Thermal magnetization of the spin-½ Heisenberg ferromagnet in a field on the diamond lattice with two types of bond at T = 16

The infinite diamond lattice has sites A and B in each cell (x,y,z). With a bare letter meaning cell 0, the bonds of type 1 are the translates of A–B, A–B(−1,0,0) and A–B(0,−1,0); those of type 2 are the translates of A–B(0,0,−1). Each site has Pauli matrices σ = (X, Y, Z), and H is the sum of −σᵢ·σⱼ over bonds of type 1, −2 σᵢ·σⱼ over bonds of type 2 and −2 Zᵢ over sites. Bound ⟨Z₁⟩, where spin 1 is on A, in any equilibrium state at temperature T = 16 that has all of H's symmetries.

Bounds are rounded outwards (lower ones down, upper ones up), unless marked "about". Gaps come from the printed numbers.

In equilibrium no local operator a can lower the free energy, which gives the energy–entropy balance ⟨a†[H,a]⟩/T ≥ ⟨a†a⟩ ln(⟨a†a⟩/⟨aa†⟩). The right side is convex, and so at least its tangent (1 + t)⟨a†a⟩ − c⟨aa†⟩ whenever c ≥ eᵗ.

Number the nearby sites 2 = B(0,0,−1), 3 = B, 4 = B(−1,0,0), 5 = B(0,−1,0), 6 = A(0,0,−1), 7 = A(1,0,−1), 8 = A(0,1,−1). Then [H, X₁] = 2iZ₁Y₃ − 2iY₁Z₃ + 2iZ₁Y₄ − 2iY₁Z₄ + 2iZ₁Y₅ − 2iY₁Z₅ + 4iZ₁Y₂ − 4iY₁Z₂ − 4iY₁ and [H, Z₁] = 2iY₁X₃ − 2iX₁Y₃ + 2iY₁X₄ − 2iX₁Y₄ + 2iY₁X₅ − 2iX₁Y₅ + 4iY₁X₂ − 4iX₁Y₂, and so on. Symmetry, with complex conjugation, reduces the averages needed below to m₁ = ⟨Z₁⟩, m₂ = ⟨X₁X₂⟩, m₃ = ⟨Z₁Z₂⟩, m₄ = ⟨X₁X₃⟩ and m₅ = ⟨Z₁Z₃⟩. Each inequality is scaled to whole numbers.

For a lower bound:
a = X₂ + iY₂ has ⟨a†a⟩ = 2 − 2m₁, ⟨aa†⟩ = 2 + 2m₁ and ⟨a†[H,a]⟩ = −8 − 12m₁ + 8m₂ + 8m₃ + 12m₄ + 12m₅, and with t = 1/4, c = 9/7 gives −12 + 121m₁ + 14m₂ + 14m₃ + 21m₄ + 21m₅ ≥ 0.
The positive operator (1 − X₁X₂)(1 − Y₁Y₂) gives 1 − 2m₂ − m₃ ≥ 0.
The positive operator (1 − X₁X₃)(1 − Y₁Y₃) gives 1 − 2m₄ − m₅ ≥ 0.
Added with weights 1, 7, 10, these make 5 + 121m₁ + 7m₃ + m₄ + 11m₅ ≥ 0. As no m exceeds 1 in size, m₁ ≥ −24/121, about −0.198.

For an upper bound:
a = X₂ − iY₂ has ⟨a†a⟩ = 2 + 2m₁, ⟨aa†⟩ = 2 − 2m₁ and ⟨a†[H,a]⟩ = 8 + 28m₁ + 8m₂ + 8m₃ + 12m₄ + 12m₅, and with t = 1, c = 11/4 gives 8 − 31m₁ + 2m₂ + 2m₃ + 3m₄ + 3m₅ ≥ 0.
The positive operator (1 − X₁X₂)(1 − Y₁Y₂) gives 1 − 2m₂ − m₃ ≥ 0.
The positive operator (1 − X₁X₃)(1 − Y₁Y₃) gives 1 − 2m₄ − m₅ ≥ 0.
Added with weights 2, 2, 3, these make 21 − 62m₁ + 2m₃ + 3m₅ ≥ 0. As no m exceeds 1 in size, m₁ ≤ 13/31, about 0.419.

Imposing this for every a on k connected sites, at 12 equally spaced t up to ±0.6875, with stationarity and positive density matrices on k + 1 sites, is a semidefinite program. Gaps are relative to the last interval's midpoint, 0.166.
k | shapes of k sites | unknown averages | m₁ ≥ | m₁ ≤ | gap | time
1 | 1 | 5 | −0.187 | 0.420 | 366% | 0.1 s
2 | 2 | 16 | 0.086 | 0.234 | 89% | 0.4 s
3 | 2 | 130 | 0.127 | 0.205 | 47% | 6 s

At k = 3, the range is [−1.000, 1.000] without the balance inequalities, [0.113, 0.381] with only the negative t, [0.103, 0.205] with only the positive t, and [0.125, 0.213] with four t up to ±0.5625. Leaving out stationarity changes neither end by as much as 0.001. At other temperatures, with the t spaced to suit, it is [0.032, 0.036] at T = 64, [0.064, 0.081] at T = 32, [0.214, 0.538] at T = 8 and [0.266, 0.896] at T = 4.